First hole band in a continuum model of twisted bilayer MoS₂ at 1.5°

Take a moiré period of 12.1 nm and a mass of 0.55 mₑ, rounded so that a wave p = (h, j), in reciprocal vectors 60° apart, costs 25|p|² = 25(h² + hj + j²) meV. Summing over g = (1, 0), (−1, 1), (0, −1), and with illustrative couplings, one valley's holes see −16 Σ cos(g·r + 90°) in layer 1 and −16 Σ cos(g·r − 90°) in layer 2. Tunnelling out of layer 2 multiplies by −24 Σ exp(iq·r), over q = (−1/3, −1/3), (2/3, −1/3), (−1/3, 2/3). Bloch vector k has p = k + G + K in layer 1 and k + G − K in layer 2, with K = (1/3, 1/3). G is any reciprocal vector. With bands E₁(k) ≤ E₂(k) ≤ …, bound the first one's width W and the gap Δ = min E₂ − max E₁, and test whether the band is topological.

Bounds not marked as approximate are rounded outwards (lower ones down, upper ones up), scaled squared distances up and margins down. Percentages and bounds on W and Δ come from the printed numbers.

The potential is at least −41.6 and the tunnelling at most 72 in norm, so H ≥ 25|p|² − 113.6. Using that on the waves beyond a cutoff, in the Schur complement, gives a lower matrix to set against Ritz's. At Γ and ±K, combine each wave with its turns by 120°, which takes (1, 0) to (−1, 1), and by 240°, weighted by 1, ωᵐ and ω²ᵐ, with ω = exp(2πi/3). H conserves this rotation index m, and the waves with |p|² ≤ 1/3 give these small matrices:

k | m | layer: diagonal entry | size of coupling | lowest level ≤ | with more waves
Γ | 0 | 1: 25/3 − 16 cos 90° = 25/3; 2: 25/3 − 16 cos 90° = 25/3 | 48 | −39.666 | [−48.554, −48.553]
Γ | 1 | 1: 25/3 − 16 cos 210° ≈ 22.190; 2: 25/3 − 16 cos 210° ≈ 22.190 | 24 | −1.810 | [−28.870, −28.869]
Γ | 2 | 1: 25/3 − 16 cos 330° ≈ −5.523; 2: 25/3 − 16 cos 330° ≈ −5.523 | 24 | −29.523 | [−33.389, −33.388]
K | 0 | 1: 25/3 − 16 cos 90° = 25/3; 2: 0 | 24√3 | −37.610 | [−49.372, −49.371]
K | 1 | 1: 25/3 − 16 cos 330° ≈ −5.523 | – | −5.523 | [−29.431, −29.430]
K | 2 | 1: 25/3 − 16 cos 210° ≈ 22.190 | – | 22.190 | [−26.796, −26.795]

Inversion with the layers swapped gives −K the levels of K, with the same m. In the whole zone |k| ≤ 1/√3, and one lower matrix serves for all levels below −28 if the omitted waves lie higher:

waves | omitted waves at least | upper − lower for E₁ and E₂ at the corners
24 | 25(√(13/3) − 1/√3)² − 113.6 ≈ −57 | no bound
42 | 25(√(19/3) − 1/√3)² − 113.6 ≈ −20 | up to about 48
72 | 25(√(31/3) − 1/√3)² − 113.6 ≈ 60 | up to about 0.0016
108 | 25(√(49/3) − 1/√3)² − 113.6 ≈ 186 | up to about 4.9×10⁻⁶

The symmetry k → −k, the rotations and a mirror with complex conjugation leave 1/12 of the zone, a triangle with corners Γ = (0, 0), M = (1/2, 0) and K = (1/3, 1/3). Cut it into cells, and let μ ≤ E₁ be the lower matrix's least eigenvalue. For any point c, μ − 25|k − c|² is concave in k, so its least value at the corners bounds the whole cell. With rounded entries, four triangles give E₁ ≥ −49.873:

corners | μ there | c | 25 × squared distance to c | least difference
Γ, (1/4, 0), (1/6, 1/6) | −48.554, −48.941, −49.031 | (0.11, 0.1) | 0.828, 0.390, 0.286 | −49.382
(1/6, 1/6), (1/3, 1/12), K | −49.031, −49.205, −49.372 | (0.28, 0.25) | 0.731, 0.544, 0.356 | −49.762
(1/4, 0), M, (1/6, 1/6) | −48.941, −49.289, −49.031 | (0.35, 0.07) | 0.548, 0.423, 0.631 | −49.712
(1/3, 1/12), M, K | −49.205, −49.289, −49.372 | (0.41, 0.17) | 0.501, 0.543, 0.501 | −49.873

From above, freeze each cell's lowest state at its centre. Its energy is convex in k, so the corners prove E₁ ≤ −48.043:

corners | frozen state's energy there
Γ, (1/4, 0), (1/12, 1/12) | −48.043, −48.481, −48.633
(1/12, 1/12), (1/4, 0), (1/6, 1/6) | −48.516, −48.734, −48.845
(1/6, 1/6), M, K | −48.443, −48.593, −48.746
(1/4, 0), M, (1/6, 1/6) | −48.724, −48.668, −48.597

E₂ is bounded from below like E₁, after adding to the lower matrix a large multiple of the projector on the centre's lowest state, which has rank one. Conversely, E₁ ≤ −49.37180 at K, E₁ ≥ −48.55335 at Γ and E₂ ≤ −33.38897 at Γ, so Δ ≤ 15.16438 and W ≥ 0.81845. The slack is the distance to that, as a share of it. Now bisect the worst cell repeatedly, each half keeping its parent's bound if that is better. Here the corner values and distances aren't rounded.

triangles, at most | min E₁ ≥ | max E₁ ≤ | min E₂ ≥ | W ≤ | slack | time
4 | −49.852 | −48.043 | −33.659 | 1.809 | 121% | 0.4 s
16 | −49.406 | −48.551 | −33.390 | 0.855 | 4.5% | 1.5 s
64 | −49.37186 | −48.55334 | −33.38904 | 0.81852 | 0.0086% | 3.8 s

So 0.81845 ≤ W ≤ 0.81852 and 15.16430 ≤ Δ ≤ 15.16438 meV. The band is isolated, with Δ/W ≥ 18, and has m = 0, 0 and 0 at Γ, K and −K. Up to sign, their sum is the Chern number modulo 3, so that is a multiple of 3, perhaps zero.

As the bias (half of which is added to layer 1, and half taken from the last layer) varies from its 0 meV, these are the lowest state's m and the least margin by which it lies below the next:

bias | Γ | K | −K
0 | 0, by 15 | 0, by 19 | 0, by 19
5 | 0, by 15 | 0, by 20 | 0, by 18
15 | 0, by 14 | 0, by 22 | 0, by 16
40 | 0, by 9.8 | 0, by 20 | 0, by 10
80 | 0, by 2.6 | 0, by 16 | 0, by 3.0